Raising a lower bound with T1 and T2 operators, a few at a time: 4 electrons in 5 orbitals of TiH₄

TiH₄, tetrahedral at the metal. Bond lengths in Å: Ti–H4, Ti–H5 1.73. We keep 4 electrons in 5 delocalized RHF/def2-SVP orbitals, named by their main parts, and freeze the other 22. Filled in the mean field: 1 = σ(Ti–H4) + σ(Ti–H5), 2 = σ(Ti–H4) − σ(Ti–H5). Empty: 3 = dz²(Ti), 4 = σ*(Ti–H4) − σ*(Ti–H5), 5 = σ*(Ti–H4) + σ*(Ti–H5).

Let a_p and b_p remove an up and a down electron from orbital p, and E_pq = a_p†a_q + b_p†b_q. Then H = Σ h_pq E_pq + ½ Σ (pq|rs) (E_pq E_rs − δ_qr E_ps) is defined by these rounded integrals, with h_pq = h_qp and (pq|rs) = (qp|rs) = (rs|pq). Any others are set to zero. That can drop small repulsion integrals. With that and the rounding, this H is only a model of the active space. Energies are in millihartree.
h11 = −1476, h22 = −1478, h33 = −1346, h44 = −1257, h55 = −1005, h13 = −4, h15 = 31, h24 = −58, h35 = 27
(11|11) = 377, (11|22) = 384, (11|33) = 343, (11|44) = 358, (11|55) = 335, (22|22) = 398, (22|33) = 375, (22|44) = 390, (22|55) = 347, (33|33) = 635, (33|44) = 541, (33|55) = 407, (44|44) = 529, (44|55) = 403, (55|55) = 360
(12|12) = 148, (13|13) = 10, (14|14) = 42, (15|15) = 62, (23|23) = 7, (24|24) = 87, (25|25) = 48, (34|34) = 14, (35|35) = 14, (45|45) = 38
(11|15) = −36, (11|24) = −8, (11|35) = −7, (22|15) = −32, (22|24) = 8, (22|35) = −8, (33|13) = 5, (33|15) = 71, (33|24) = 140, (33|35) = 3, (44|13) = −3, (44|15) = 40, (44|24) = 109, (44|35) = −6, (55|13) = −3, (55|15) = 10, (55|24) = 40, (55|35) = −3
(12|14) = −66, (12|25) = −70, (12|34) = 8, (12|45) = 53, (13|15) = −4, (13|35) = 8, (14|23) = 4, (14|25) = 41, (14|45) = −20, (15|24) = 61, (23|34) = 7, (23|45) = 3, (25|45) = −29, (34|45) = 5

E₀ is the lowest energy of this finite-basis H for N↑ = 2 up and N↓ = 2 down electrons. Write u_p = a_p†a_p and d_p = b_p†b_p for the occupations. ⟨H⟩ is linear in the moments, the expectation values of normal-ordered products, which make up the reduced density matrices (RDMs). As H is real, we can take the state to be real, so that a product and its adjoint have the same moment. We also average every state over exchanging up and down, so that ⟨d1⟩ = ⟨u1⟩ and so on. Minimizing ⟨H⟩ over all values of the moments that meet a chosen set of necessary conditions is a semidefinite program, and gives a lower bound (the variational 2-RDM method, or bootstrap).

The N-representability conditions that we impose are:
- Sum rules: ⟨(N↑ − 2)X⟩ = ⟨(N↓ − 2)X⟩ = 0, where X is 1, a_p†a_q or b_p†b_q.
- The square O†O has ⟨O†O⟩ ≥ 0 for every real combination O of the operators in a chosen basis, so that their moment matrix ⟨A†B⟩ is positive semidefinite. It has a block for each way of changing N↑ and N↓, up to exchanging them: a†a (with b†b and 1), a†b, aa, ba, a†a†, a†b†, a and a†. Complete blocks give the P (pair), Q (hole pair) and G (particle–hole) conditions.

For a cubic operator O, the three-body terms cancel in the anticommutator {O†, O} = O†O + OO†, which we take as its square. So ⟨{O†, O}⟩ ≥ 0 is one more condition on the same moments (Erdahl). Cubic operators in the basis get blocks of their own, with entries ⟨{A†, B}⟩. The blocks are a†aa (with b†ba) and b†aa, which if complete give the T2 condition, and aaa and baa, which give T1. As in the T2′ condition, block a†aa can also take linear operators L′ and L″, through ⟨(O + L′)†(O + L′) + (O + L″)(O + L″)†⟩ ≥ 0. We still write this as ⟨{O†, O}⟩, counting L′ and L″ among O's terms and marking them, as in a1′ and a1″.

This H is small enough to diagonalize, so we do that first. To make a trial state, we take the main kets of the exact lowest state, and optimize and round their amplitudes. This trial state, which we don't normalize, gives an upper bound. In its kets, pq creates the singlet pair a_p†b_q† + a_q†b_p†, and pp creates a_p†b_p†.
ψ = 1000|11 22⟩ − 134|11 44⟩ + 58|11 24⟩ − 58|22 55⟩ + 57|12 45⟩ − 48|22 44⟩ − 47|11 55⟩ + 23|13 22⟩ + 16|44 55⟩ − 13|15 24⟩ − 10|22 33⟩ + 9|15 22⟩ + 8|15 44⟩ − 6|11 33⟩ − 6|14 23⟩ − 4|13 44⟩ + 3|12 34⟩ − 2|11 35⟩ − 2|13 55⟩ + 2|23 45⟩ − 2|24 55⟩
Its energy is U ≈ −3926.627, and its correlation energy, counted from its first ket, is 34. The orbitals hold 1.97, 1.94, 0.00, 0.06 and 0.03 electrons. By the gap we mean U minus the lower bound, and by a gain or loss a rise or fall of the lower bound. We also use E₀ to judge our progress and decide when to stop.

We start with every linear and quadratic operator in the basis. The bound is then −3927.523.

At each step we look for single operators or small groups that would rule out the current minimizer, and shortlist them, mainly by cheap estimates that use ψ. We try each candidate by solving again, and keep the one that raises the bound most per operator. Those that we show or work through are picked afterwards: the winner, and a sample that favours large gains and violations. Choices are made before rounding, and ties or very near ties are broken arbitrarily. Gains, losses and computed bounds follow from the rounded gaps, so a very small gain or loss shows as zero. Moments, matrix entries, weights and other diagnostics are each rounded from unrounded values, so they can disagree in the last digits, or show as zero when small. Numbers are computed in floating point unless they are called proved. Proved bounds are rounded outwards, and the windows between them come from the printed numbers, as do percentages. By the minimizer we mean the optimal moments, taken near their analytic centre if they aren't unique.

The dual solution is a certificate: it writes ⟨H⟩ as the bound plus nonnegative terms, such as weighted squares. A term's slack is its value in ψ, so the slacks add up to the gap and show where the bound, or ψ, falls short. In a tight certificate, an operator's square can therefore have a large weight only if the operator nearly annihilates ψ. A certificate's split into squares isn't unique, so squares that we quote in different places can come from different splits.

Step 1. The gap is 0.896. We try 13 candidates, and show 6.
Terms with most slack, taking at most one from each block: the square of a1†a5 + b1†b5 + 0.98 a2†a4 + 1.56 + … with weight 103 has 0.21; the square of a5a2 + 0.59 a4a1 − 0.13 a5a4 + 0.08 a4a3 + … with weight 196 has 0.08.
Gains from some candidates: a1†a5a2, u5a4, b1†b2a5, b4†b5a5 and a4′ → 0.026; b2†a2a1, b2†a5a4, b4†a2a1, b4†a4a1 and b4†a5a2 → 0.172; b4†a5a1, b5†a2a1, b5†a4a1 and b5†a5a4 → 0.121; b4†a5a1, b5†a4a1 and b5†a5a4 → 0.099; b5†a5a4 → 0.007; b5a2a1, b4a4a2 and b5a5a2 → 0.072.
A larger group can help where its members can't. So when progress is slow, we may also add many of a block's operators at once, and repeatedly drop those that the certificate needs least. Of the groups along the way that are small enough for one step (never over 14) and keep over 15% of the gain that the pruning starts with, we take the one that gains most per operator. Blocks that are hardly violated or lack fewer than four operators are left out. A dash means that the operators added gain too little to be worth pruning, or that pruning left no such group. In block a†aa the pruning starts from only 64 of the missing operators.
block | lowest eigenvalue if complete | missing operators | gain from all | group left by pruning | its gain | per operator
a†aa | −0.0044 | 185 | 0.874 | u1a4, a1†a5a2, u5a4, d1a2, b1†b2a5, b2†b1a1, b2†b4a4, b2†b5a5, b4†b2a4, b4†b5a5, d5a4, b5†b2a5, a2′, a4′ | 0.203 | 0.015
b†aa | −0.0021 | 50 | 0.713 | b2†a5a4, b4†a2a1, b4†a4a1, b4†a5a2 | 0.150 | 0.038
baa | −0.0019 | 50 | 0.739 | b1a2a1, b1a4a1, b2a5a1, b2a4a2, b1a5a2, b4a5a3, b1a5a4, b5a5a4 | 0.322 | 0.040
We keep b1a2a1, b1a4a1, b2a5a1, b2a4a2, b1a5a2, b4a5a3, b1a5a4 and b5a5a4.

If a square averages to −v at the minimizer, forcing it up to zero should raise the bound by about kv²/2, where k is its stiffness. A new operator often gains more than that, since it allows other squares too. One extra solve gives the stiffness of every square: 1/k = gᵀ(∇²Φ)⁻¹g, where g is the gradient of that average with respect to the independent moments, and Φ = −μ Σ log det is the interior-point solver's barrier, summed over the blocks and scalar inequalities, at the central path's point with μ = gap/200.

Step 2. The gap is 0.574. We try 24 candidates, and show 8.
The minimizer has ⟨u4⟩ = 0.0318 (0.0309 in ψ) and ⟨u2u4⟩ = 0.0047 (0.0054 in ψ). For A = b2a4a2, B = b4a4a2, C = b1a4a1 and D = b5a5a4,
⟨{A†, A}⟩ = 1 − 2⟨u2⟩ − ⟨u4⟩ + ⟨u2u4⟩ + ⟨u2d2⟩ + ⟨u2d4⟩ = 0.00362
⟨{A†, B}⟩ = −⟨a2†a4⟩ + ⟨d2a2†a4⟩ + ⟨d4a2†a4⟩ = −0.00037, ⟨{B†, B}⟩ = 1 − ⟨u2⟩ − 2⟨u4⟩ + ⟨u2u4⟩ + ⟨u2d4⟩ + ⟨u4d4⟩ = 0.00324
⟨{A†, C}⟩ = ⟨a1†b1†b2a2⟩ = 0.00811, ⟨{B†, C}⟩ = ⟨a1†b1†b4a2⟩ = 0.00275, ⟨{C†, C}⟩ = 1 − 2⟨u1⟩ − ⟨u4⟩ + ⟨u1u4⟩ + ⟨u1d1⟩ + ⟨u1d4⟩ = 0.0252
⟨{A†, D}⟩ = −⟨a2†b2†b5a5⟩ = 0.0438, ⟨{B†, D}⟩ = −⟨a2†b4†b5a5⟩ = 0.0023, ⟨{C†, D}⟩ = −⟨a1†b1†b5a5⟩ = 0.0616, ⟨{D†, D}⟩ = 1 − ⟨u4⟩ − 2⟨u5⟩ + ⟨u4u5⟩ + ⟨u4d5⟩ + ⟨u5d5⟩ = 0.96
So O = A + 0.4B − 0.3C − 0.03D has ⟨{O†, O}⟩ = −0.00013, against 0.00034 in ψ.
Adding b4a4a2 would give the enlarged matrix the lowest eigenvalue −0.00028, whose eigenvector's square has stiffness 390000, which suggests a gain of 0.015. It gains 0.029.
Other candidates:
add | lowest eigenvector of the enlarged matrix | eigenvalue −v | eigenvector's square in ψ | k | kv²/2 | gain
b4†a5a1, b5†a5a2 | 0.9 b4†a5a1 − 0.5 b5†a5a2 | −0.00025 | 0.00013 | 130000 | 0.004 | 0.006
b3a2a1 | 0.8 b2a5a1 + 0.5 b1a4a1 + 0.2 b1a5a2 + 0.1 b3a2a1 + … | −0.000018 | 0.000070 | 2500000 | <0.001 | 0.002
b5a2a1 | 0.7 b5a2a1 + 0.6 b1a5a2 + 0.3 b1a4a1 + 0.2 b2a5a1 + … | −0.00010 | 0.000050 | 170000 | 0.001 | 0.002
b4a5a1, b4a4a2 | 0.6 b4a4a2 − 0.5 b2a5a1 + 0.4 b4a5a1 + 0.4 b2a4a2 + … | −0.00060 | 0.00011 | 180000 | 0.032 | 0.049
b4a5a1, b4a4a2, b3a5a2 | 0.5 b2a5a1 − 0.5 b4a4a2 − 0.4 b4a5a1 − 0.4 b2a4a2 + … | −0.00069 | 0.000094 | 170000 | 0.040 | 0.057
b5a5a2 | 0.9 b1a5a2 + 0.3 b1a4a1 − 0.3 b2a5a1 − 0.09 b5a5a2 + … | −0.00012 | 0.000041 | 840000 | 0.006 | 0.022
b3a4a3 | 0.6 b1a5a2 + 0.5 b2a5a1 + 0.4 b1a4a1 + 0.013 b3a4a3 + … | −0.00016 | 0.000080 | 4300000 | 0.055 | 0.061
We keep b3a4a3.

Step 3. The gap is 0.513. We try 22 candidates, and show 8.
(a) The minimizer has ⟨u1u5⟩ = 0.0044 (0.0052 in ψ) and ⟨u1d4⟩ = 0.0244 (0.0237 in ψ). For A = b4†a5a1 and B = b5†a5a2,
⟨{A†, A}⟩ = ⟨u4⟩ + ⟨u1u5⟩ − ⟨u1d4⟩ − ⟨u4d5⟩ = 0.00321
⟨{A†, B}⟩ = −⟨a1†b5†b4a2⟩ = 0.00585, ⟨{B†, B}⟩ = ⟨u5⟩ + ⟨u2u5⟩ − ⟨u2d5⟩ − ⟨u5d5⟩ = 0.0099
So O = A − 0.6B has ⟨{O†, O}⟩ = −0.00025, against 0.00013 in ψ.
Adding b4†a5a1 and b5†a5a2 would give eigenvalue −0.00019 and stiffness 150000, so we expect 0.003. They gain 0.005, though neither helps alone.
(b) The minimizer has ⟨u4⟩ = 0.0319 (0.0309 in ψ) and ⟨u2u4⟩ = 0.0047 (0.0054 in ψ). For A = b4a4a2, B = b2a4a2, C = b1a5a2 and D = b5a5a2,
⟨{A†, A}⟩ = 1 − ⟨u2⟩ − 2⟨u4⟩ + ⟨u2u4⟩ + ⟨u2d4⟩ + ⟨u4d4⟩ = 0.00336
⟨{A†, B}⟩ = −⟨a2†a4⟩ + ⟨d2a2†a4⟩ + ⟨d4a2†a4⟩ = −0.00038, ⟨{B†, B}⟩ = 1 − 2⟨u2⟩ − ⟨u4⟩ + ⟨u2u4⟩ + ⟨u2d2⟩ + ⟨u2d4⟩ = 0.00369
⟨{A†, C}⟩ = ⟨a1†b5†b4a4⟩ = −0.00005, ⟨{B†, C}⟩ = ⟨a1†b5†b4a2⟩ = −0.00585, ⟨{C†, C}⟩ = 1 − ⟨u1⟩ − ⟨u2⟩ − ⟨u5⟩ + ⟨u1d2⟩ + ⟨u1d5⟩ + ⟨u2u5⟩ = 0.0098
⟨{A†, D}⟩ = ⟨a4†b4†b5a5⟩ = 0.00848, ⟨{B†, D}⟩ = ⟨a2†b4†b5a5⟩ = −0.0022, ⟨{C†, D}⟩ = −⟨a1†a5⟩ + ⟨d2a1†a5⟩ + ⟨d5a1†a5⟩ = 0.0051, ⟨{D†, D}⟩ = 1 − ⟨u2⟩ − 2⟨u5⟩ + ⟨u2u5⟩ + ⟨u2d5⟩ + ⟨u5d5⟩ = 0.0248
So O = A + 0.9B + 0.7C − 0.4D has ⟨{O†, O}⟩ = −0.0011, against 0.00074 in ψ.
Adding b4a4a2 and b5a5a2 would give eigenvalue −0.00073 and stiffness 100000, so we expect 0.027. They gain 0.070, and separately they gain 0.031 and 0.028.
Gains from other candidates: b3a4a1 → 0.003; b5a4a1 → 0.024; b5a4a1 and b4a4a2 → 0.052; b4a4a2 → 0.031; b5a5a2 → 0.028; b2a5a3 → 0.010.
We keep b4a4a2 and b5a5a2. Since b5a5a2 takes an electron from the nearly empty orbital 5, and its adjoint puts an electron into the nearly full orbital 2, both nearly annihilate ψ, and its square averages to only 0.024 there. The new certificate has b5a5a2 in the square of b2a4a2 + 0.86 b1a5a2 + 0.65 b4a4a2 − 0.27 b5a5a2 + …, with weight 73, and its cross terms with b5a5a2 supply −33 of the coefficient −128 of ⟨d2a1†a5⟩ in ⟨H⟩.

Step 4. The gap is 0.443. We try 20 candidates, and show 6.
Slack in each block or other part of the certificate, leaving out any that rounds to zero: a†a 0.265, a†b 0.027, aa 0.038, ba 0.054, a†b† 0.028, baa 0.031.
Terms with most slack: the square of a1†a5 + b1†b5 + 0.93 a2†a4 + 1.52 + … with weight 115 has 0.17.
The minimizer has ⟨u1d4⟩ = 0.0247 (0.0237 in ψ) and ⟨u1u5⟩ = 0.0045 (0.0052 in ψ). For A = b4†a5a1, B = b5†a5a2 and C = b5†a5a4,
⟨{A†, A}⟩ = ⟨u4⟩ + ⟨u1u5⟩ − ⟨u1d4⟩ − ⟨u4d5⟩ = 0.00331
⟨{A†, B}⟩ = −⟨a1†b5†b4a2⟩ = 0.00593, ⟨{B†, B}⟩ = ⟨u5⟩ + ⟨u2u5⟩ − ⟨u2d5⟩ − ⟨u5d5⟩ = 0.0095
⟨{A†, C}⟩ = −⟨a1†b5†b4a4⟩ = −0.00003, ⟨{B†, C}⟩ = ⟨u5a2†a4⟩ − ⟨d5a2†a4⟩ = −0.0003, ⟨{C†, C}⟩ = ⟨u5⟩ + ⟨u4u5⟩ − ⟨u4d5⟩ − ⟨u5d5⟩ = 0.0002
So O = A − 0.6B − 0.3C has ⟨{O†, O}⟩ = −0.00046, against 0.00016 in ψ.
Adding b4†a5a1, b5†a5a2 and b5†a5a4 would give eigenvalue −0.00031 and stiffness 350000, so we expect 0.017. They gain 0.022, though none of them helps alone.
Other candidates:
add | eigenvector | −v | in ψ | k | kv²/2 | gain
b5a4a1 | 0.7 b2a4a2 + 0.6 b2a5a1 + 0.2 b4a4a2 − 0.2 b5a4a1 + … | −0.000012 | 0.000041 | 5100000 | <0.001 | 0.002
b4a5a1 | 0.8 b2a5a1 − 0.5 b4a5a1 + 0.3 b1a4a1 − 0.2 b5a5a2 + … | −0.00018 | 0.00010 | 300000 | 0.005 | 0.024
b1a4a3 | 0.7 b2a4a2 − 0.5 b1a5a2 − 0.4 b1a4a1 − 0.1 b1a4a3 + … | −0.000076 | 0.000062 | 1500000 | 0.004 | 0.011
b2a5a3 | 0.6 b2a4a2 − 0.6 b1a5a2 + 0.4 b2a5a1 + 0.06 b2a5a3 + … | −0.000058 | 0.000046 | 1700000 | 0.003 | 0.008
b3a5a4 | 0.7 b2a5a1 + 0.5 b1a4a1 + 0.4 b1a5a2 + 0.02 b3a5a4 + … | −0.00020 | 0.000089 | 590000 | 0.012 | 0.022
We keep b4a5a1. Since b4a5a1 takes an electron from the nearly empty orbital 5, and its adjoint puts an electron into the nearly full orbital 1, both nearly annihilate ψ, and its square averages to only 0.0069 there. The new certificate has b4a5a1 in the square of b2a5a1 + 0.92 b2a4a2 − 0.49 b4a5a1 − 0.25 b4a4a2 + …, with weight 164, and its cross terms with b4a5a1 supply 41 of the coefficient 48 of ⟨a1†a5†a4a2⟩ in ⟨H⟩.

Step 5. The gap is 0.419. We try 19 candidates, and show 7.
The minimizer has ⟨u1d5⟩ = 0.0066 (0.0071 in ψ). For A = b5a2a1, B = b1a4a1 and C = b5a5a2,
⟨{A†, A}⟩ = 1 − ⟨u1⟩ − ⟨u2⟩ − ⟨u5⟩ + ⟨u1u2⟩ + ⟨u1d5⟩ + ⟨u2d5⟩ = 0.00039
⟨{A†, B}⟩ = ⟨a1†b4†b2a5⟩ = 0.00322, ⟨{B†, B}⟩ = 1 − 2⟨u1⟩ − ⟨u4⟩ + ⟨u1u4⟩ + ⟨u1d1⟩ + ⟨u1d4⟩ = 0.025
⟨{A†, C}⟩ = ⟨a1†a5⟩ − ⟨u2a1†a5⟩ − ⟨d5a1†a5⟩ = −0.0017, ⟨{B†, C}⟩ = 0, ⟨{C†, C}⟩ = 1 − ⟨u2⟩ − 2⟨u5⟩ + ⟨u2u5⟩ + ⟨u2d5⟩ + ⟨u5d5⟩ = 0.025
So O = A − 0.1B + 0.07C has ⟨{O†, O}⟩ = −0.00012, against 0.00011 in ψ.
Adding b5a2a1 would give eigenvalue −0.00023 and stiffness 190000, so we expect 0.005. It gains 0.010.
Other candidates:
add | eigenvector | −v | in ψ | k | kv²/2 | gain
b4†a5a1, b5†a5a2 | 0.8 b4†a5a1 − 0.5 b5†a5a2 | −0.00023 | 0.000078 | 350000 | 0.009 | 0.012
b2a3a1 | 0.6 b2a5a1 + 0.6 b1a4a1 + 0.4 b1a5a2 − 0.08 b2a3a1 + … | −0.000024 | 0.000068 | 2600000 | 0.001 | 0.006
b4a3a1 | 0.7 b4a4a2 + 0.4 b2a4a2 − 0.3 b1a5a2 + 0.07 b4a3a1 + … | −0.000028 | 0.000060 | 2200000 | 0.001 | 0.004
b1a3a2 | 0.6 b1a4a1 + 0.5 b1a5a2 − 0.4 b2a4a2 − 0.07 b1a3a2 + … | −0.000023 | 0.000051 | 4800000 | 0.001 | 0.006
b3a3a2 | 0.9 b4a4a2 + 0.3 b4a5a1 − 0.2 b2a4a2 − 0.05 b3a3a2 + … | −0.000070 | 0.000055 | 1100000 | 0.003 | 0.009
b3a5a4 | 0.6 b2a5a1 + 0.5 b1a5a2 + 0.4 b1a5a4 + 0.02 b3a5a4 + … | −0.00022 | 0.000086 | 830000 | 0.020 | 0.042
We keep b3a5a4.

Step 6. The gap is 0.377. We try 19 candidates, and show 6.
The minimizer has ⟨u1d4⟩ = 0.0244 (0.0237 in ψ) and ⟨u1u5⟩ = 0.0046 (0.0052 in ψ). For A = b4†a5a1 and B = b5†a5a2,
⟨{A†, A}⟩ = ⟨u4⟩ + ⟨u1u5⟩ − ⟨u1d4⟩ − ⟨u4d5⟩ = 0.00357
⟨{A†, B}⟩ = −⟨a1†b5†b4a2⟩ = 0.00620, ⟨{B†, B}⟩ = ⟨u5⟩ + ⟨u2u5⟩ − ⟨u2d5⟩ − ⟨u5d5⟩ = 0.0098
So O = A − 0.6B has ⟨{O†, O}⟩ = −0.00034, against 0.00013 in ψ.
Adding b4†a5a1 and b5†a5a2 would give eigenvalue −0.00025 and stiffness 360000, so we expect 0.011. They gain 0.013, though neither helps alone.
Other candidates:
add | eigenvector | −v | in ψ | k | kv²/2 | gain
b1†a5a2, b5†a4a1, b5†a5a4 | b5†a5a4 + 0.1 b1†a5a2 − 0.06 b5†a4a1 | −0.00039 | 0.000053 | 220000 | 0.017 | 0.019
b5a2a1 | 0.9 b5a2a1 − 0.2 b1a4a1 − 0.2 b1a5a2 + 0.2 b5a5a2 + … | −0.00037 | 0.000060 | 230000 | 0.016 | 0.021
b3a4a1 | 0.6 b2a4a2 − 0.5 b2a5a1 + 0.5 b1a5a2 − 0.1 b3a4a1 + … | −0.00010 | 0.000069 | 550000 | 0.003 | 0.004
b1a5a1, b2a5a2, b4a5a4 | 0.8 b1a5a1 − 0.6 b2a5a2 − 0.05 b4a5a4 | −0.00043 | 0.00011 | 140000 | 0.013 | 0.015
b1a4a3 | 0.7 b2a4a2 + 0.5 b1a5a4 − 0.3 b1a5a2 − 0.1 b1a4a3 + … | −0.00013 | 0.000081 | 1100000 | 0.009 | 0.018
We keep b5a2a1. The new certificate has b5a2a1 in the square of b5a2a1 − 0.31 b2a5a1 − 0.3 b1a4a1 − 0.27 b4a4a2 + …, with weight 94.

Step 7. The gap is 0.356. We try 17 candidates, and show 8.
The minimizer has ⟨u1d5⟩ = 0.00685 (0.00707 in ψ). For A = b5a2a1, B = b1a5a2, C = b2a5a1 and D = b4a3a1,
⟨{A†, A}⟩ = 1 − ⟨u1⟩ − ⟨u2⟩ − ⟨u5⟩ + ⟨u1u2⟩ + ⟨u1d5⟩ + ⟨u2d5⟩ = 0.000582
⟨{A†, B}⟩ = −⟨a1†b5†b1a5⟩ = −0.002058, ⟨{B†, B}⟩ = 1 − ⟨u1⟩ − ⟨u2⟩ − ⟨u5⟩ + ⟨u1d2⟩ + ⟨u1d5⟩ + ⟨u2u5⟩ = 0.009984
⟨{A†, C}⟩ = ⟨a2†b5†b2a5⟩ = −0.001432, ⟨{B†, C}⟩ = ⟨a1†b2†b1a2⟩ = 0.007690, ⟨{C†, C}⟩ = 1 − ⟨u1⟩ − ⟨u2⟩ − ⟨u5⟩ + ⟨u1u5⟩ + ⟨u1d2⟩ + ⟨u2d5⟩ = 0.00616
⟨{A†, D}⟩ = ⟨a2†b5†b4a3⟩ = −0.00086, ⟨{B†, D}⟩ = 0, ⟨{C†, D}⟩ = ⟨a2†b5†b3a4⟩ = 0.00005, ⟨{D†, D}⟩ = 1 − ⟨u1⟩ − ⟨u3⟩ − ⟨u4⟩ + ⟨u1u3⟩ + ⟨u1d4⟩ + ⟨u3d4⟩ = 0.0068
So O = A + 0.6B − 0.5C + 0.1D has ⟨{O†, O}⟩ = −0.000044, against 0.000092 in ψ.
Adding b4a3a1 would give eigenvalue −0.00012 and stiffness 1100000, so we expect 0.008. It gains 0.012.
Other candidates:
add | eigenvector | −v | in ψ | k | kv²/2 | gain
b4†a5a1, b5†a5a2 | 0.8 b4†a5a1 − 0.5 b5†a5a2 | −0.00015 | 0.000071 | 580000 | 0.007 | 0.010
b3a4a1 | 0.5 b2a4a2 − 0.5 b2a5a1 + 0.5 b1a5a2 − 0.1 b3a4a1 + … | −0.00014 | 0.000076 | 1100000 | 0.011 | 0.012
b5a4a1 | 0.7 b2a4a2 − 0.5 b5a2a1 + 0.3 b2a5a1 − 0.2 b5a4a1 + … | −0.000018 | 0.000027 | 6300000 | 0.001 | 0.004
b1a3a2 | 0.7 b5a2a1 − 0.5 b2a4a2 + 0.3 b1a4a1 − 0.1 b1a3a2 + … | −0.000050 | 0.000032 | 3900000 | 0.005 | 0.007
b5a3a2 | 0.9 b5a2a1 + 0.3 b4a4a2 − 0.2 b4a5a1 − 0.06 b5a3a2 + … | −0.00010 | 0.000046 | 1300000 | 0.007 | 0.008
b3a5a2 | 0.5 b1a5a2 − 0.5 b2a5a1 + 0.4 b2a4a2 + 0.08 b3a5a2 + … | −0.00014 | 0.000068 | 1000000 | 0.010 | 0.012
b1a4a3 | 0.7 b2a4a2 − 0.4 b1a5a2 + 0.3 b2a5a1 − 0.1 b1a4a3 + … | −0.00013 | 0.000071 | 1200000 | 0.010 | 0.021
We keep b1a4a3.

Step 8. The gap is 0.335. We try 17 candidates, and show 7.
Gains from some candidates: b4†a5a1 and b5†a5a2 → 0.010; b3a4a1 → 0.005; b5a4a1 → 0.003; b1a3a2 → 0.005; b3a3a2 → 0.012; b5a3a2 → 0.003; b3a5a2 → 0.008.
We again add many operators at once and prune them. In block a†aa the pruning starts from only 64 of the missing operators.
block | lowest eigenvalue if complete | missing operators | gain from all | group left by pruning | its gain | per operator
a†aa | −0.0014 | 185 | 0.313 | – | – | –
b†aa | −0.00056 | 50 | 0.175 | b1†a5a4, b2†a2a1, b2†a4a1, b2†a5a2, b2†a4a3, b4†a2a1, b4†a4a1, b4†a5a1, b4†a5a2, b4†a5a4, b5†a2a1, b5†a4a1, b5†a5a1, b5†a4a2 | 0.075 | 0.0054
baa | −0.00054 | 35 | 0.178 | b2a2a1, b4a2a1, b2a4a1, b1a5a1, b3a5a3 | 0.054 | 0.011
We keep b3a3a2.

Step 9. The gap is 0.323. We try 28 candidates, and show 4.
Slack by part: a†a 0.222, a†b 0.012, aa 0.008, ba 0.028, a†b† 0.019, baa 0.034.
Gains from some candidates: b4†a5a1 and b5†a5a2 → 0.006; b2a2a1, b2a4a1 and b1a5a1 → 0.002; b4a3a1 → 0.004; b3a5a2 → 0.009.
We again add many operators at once and prune them. In block a†aa the pruning starts from only 64 of the missing operators.
block | lowest eigenvalue if complete | missing operators | gain from all | group left by pruning | its gain | per operator
a†aa | −0.0013 | 185 | 0.301 | – | – | –
b†aa | −0.00052 | 50 | 0.165 | b1†a5a4, b2†a2a1, b2†a4a1, b2†a5a2, b2†a4a3, b4†a2a1, b4†a4a1, b4†a5a1, b4†a5a2, b4†a5a4, b5†a2a1, b5†a4a1, b5†a5a1, b5†a4a2 | 0.071 | 0.0051
baa | −0.00050 | 34 | 0.166 | b2a2a1, b4a2a1, b2a4a1, b1a5a1, b3a5a3 | 0.050 | 0.010
We keep b2a2a1, b4a2a1, b2a4a1, b1a5a1 and b3a5a3.

Step 10. The gap is 0.273. We try 30 candidates, and show 9.
Terms with most slack: the square of a1†a5 + b1†b5 + 0.62 a2†a4 + 0.99 + … with weight 146 has 0.11.
add | eigenvector | −v | in ψ | k | kv²/2 | gain
b2a3a1 | 0.8 b5a2a1 − 0.3 b2a4a2 − 0.3 b4a4a2 − 0.1 b2a3a1 + … | −0.000033 | 0.000029 | 3000000 | 0.002 | 0.003
b4a3a1 | 0.7 b5a2a1 + 0.4 b2a4a2 − 0.3 b4a5a1 + 0.1 b4a3a1 + … | −0.000059 | 0.000052 | 1700000 | 0.003 | 0.005
b4a3a1, b5a4a1, b5a4a3 | 0.7 b5a2a1 − 0.5 b5a4a1 + 0.3 b2a4a2 − 0.3 b5a5a2 + … | −0.00023 | 0.000036 | 440000 | 0.012 | 0.023
b5a4a1 | 0.7 b2a4a2 + 0.3 b2a5a1 − 0.3 b4a5a1 − 0.3 b5a4a1 + … | −0.000044 | 0.000077 | 2300000 | 0.002 | 0.006
b5a4a1, b1a3a2 | 0.7 b5a2a1 − 0.5 b5a4a1 + 0.3 b2a5a1 − 0.2 b5a5a2 + … | −0.00015 | 0.000049 | 560000 | 0.006 | 0.017
b5a5a1 | 0.7 b1a5a1 + 0.6 b4a2a1 + 0.4 b2a4a1 − 0.2 b5a5a1 + … | −0.000068 | 0.00011 | 2300000 | 0.005 | 0.011
b5a5a1, b5a4a2 | 0.6 b4a2a1 + 0.6 b1a5a1 − 0.3 b5a5a1 + 0.3 b2a4a1 + … | −0.00012 | 0.00011 | 1000000 | 0.007 | 0.014
b4a3a2 | 0.7 b1a5a1 + 0.6 b4a2a1 + 0.4 b2a4a1 − 0.04 b4a3a2 + … | −0.000012 | 0.000030 | 5000000 | <0.001 | 0.002
b5a4a2 | 0.8 b1a5a1 + 0.5 b4a2a1 + 0.4 b2a4a1 + 0.05 b5a4a2 + … | −0.0000076 | 0.000042 | 14000000 | <0.001 | 0.002
We keep b5a5a1.

Step 11. The gap is 0.262. We try 28 candidates, and show 7.
Gains from some candidates: b4a3a1 → 0.005; b4a3a1, b5a4a1 and b5a4a3 → 0.027; b5a4a1 and b5a3a2 → 0.015; b5a4a1 and b5a4a3 → 0.020; b2a3a2 → 0.004; b3a5a2 → 0.006; b5a5a3 → 0.004.
We again add many operators at once and prune them. In block a†aa the pruning starts from only 64 of the missing operators.
block | lowest eigenvalue if complete | missing operators | gain from all | group left by pruning | its gain | per operator
a†aa | −0.0014 | 185 | 0.240 | – | – | –
b†aa | −0.00054 | 50 | 0.106 | – | – | –
baa | −0.00048 | 28 | 0.105 | b5a4a1, b1a3a2 | 0.022 | 0.011
We keep b5a4a1 and b1a3a2.

With 24 operators added, the bound is −3926.867 and the gap is 0.240. We stop here to keep the program small.

To judge what completing one block would gain, we can add up kv²/2 over the negative eigenvectors that it would have at the last minimizer:
block | lowest eigenvalue | Σ kv²/2 | gain
a†aa | −0.0011 | 0.36 | 0.219
b†aa | −0.00041 | 0.057 | 0.091
aaa | 0 | 0 | 0.000
baa | −0.00041 | 0.040 | 0.083
Completing every cubic block would leave a gap of 0.020.

To see which of the first 10 choices still matter, we take each out of the final basis in turn:
operators | gain when added | loss if removed now
b1a2a1, b1a4a1, b2a5a1, b2a4a2, b1a5a2, b4a5a3, b1a5a4, b5a5a4 | 0.322 | 0.564
b3a4a3 | 0.061 | 0.041
b4a4a2, b5a5a2 | 0.070 | 0.112
b4a5a1 | 0.024 | 0.073
b3a5a4 | 0.042 | 0.043
b5a2a1 | 0.021 | 0.028
b1a4a3 | 0.021 | 0.017
b3a3a2 | 0.012 | 0.011
b2a2a1, b4a2a1, b2a4a1, b1a5a1, b3a5a3 | 0.050 | 0.066
b5a5a1 | 0.011 | 0.016

The sum-of-squares certificate for the conditions that we chose, rounded to rational numbers and verified in exact arithmetic, proves E₀ ≥ −3926.867. These are some of its main squares:
weight | operator | slack
217 | b1†b5 + 0.56 b2†b4 + 0.41 a1†a5 + 0.62 + … | 0.066
200 | a2†b2† + 0.66 a1†b1† − 0.19 a2†b4† − 0.19 a4†b2† + … | 0.016
333 | b2a5a1 + 0.54 b1a4a1 + 0.54 b1a5a2 − 0.36 b4a5a1 + … | 0.012
190 | b1a5a2 + 0.58 b1a4a1 − 0.27 b1a5a4 − 0.19 b4a4a2 + … | 0.008
186 | b1a5a1 + 0.69 b4a2a1 + 0.55 b2a4a1 − 0.13 b5a5a1 + … | 0.020
72 | b2a4a2 − 0.43 b4a5a1 − 0.34 b5a2a1 − 0.33 b1a4a1 + … | 0.005

With the trial state, we have proved −3926.867 ≤ E₀ ≤ −3926.626, a window of 0.241, or 0.71% of ψ's correlation energy. Our earlier diagonalization gave E₀ ≈ −3926.644, so the lower bound is off by 0.223 and the upper by 0.018.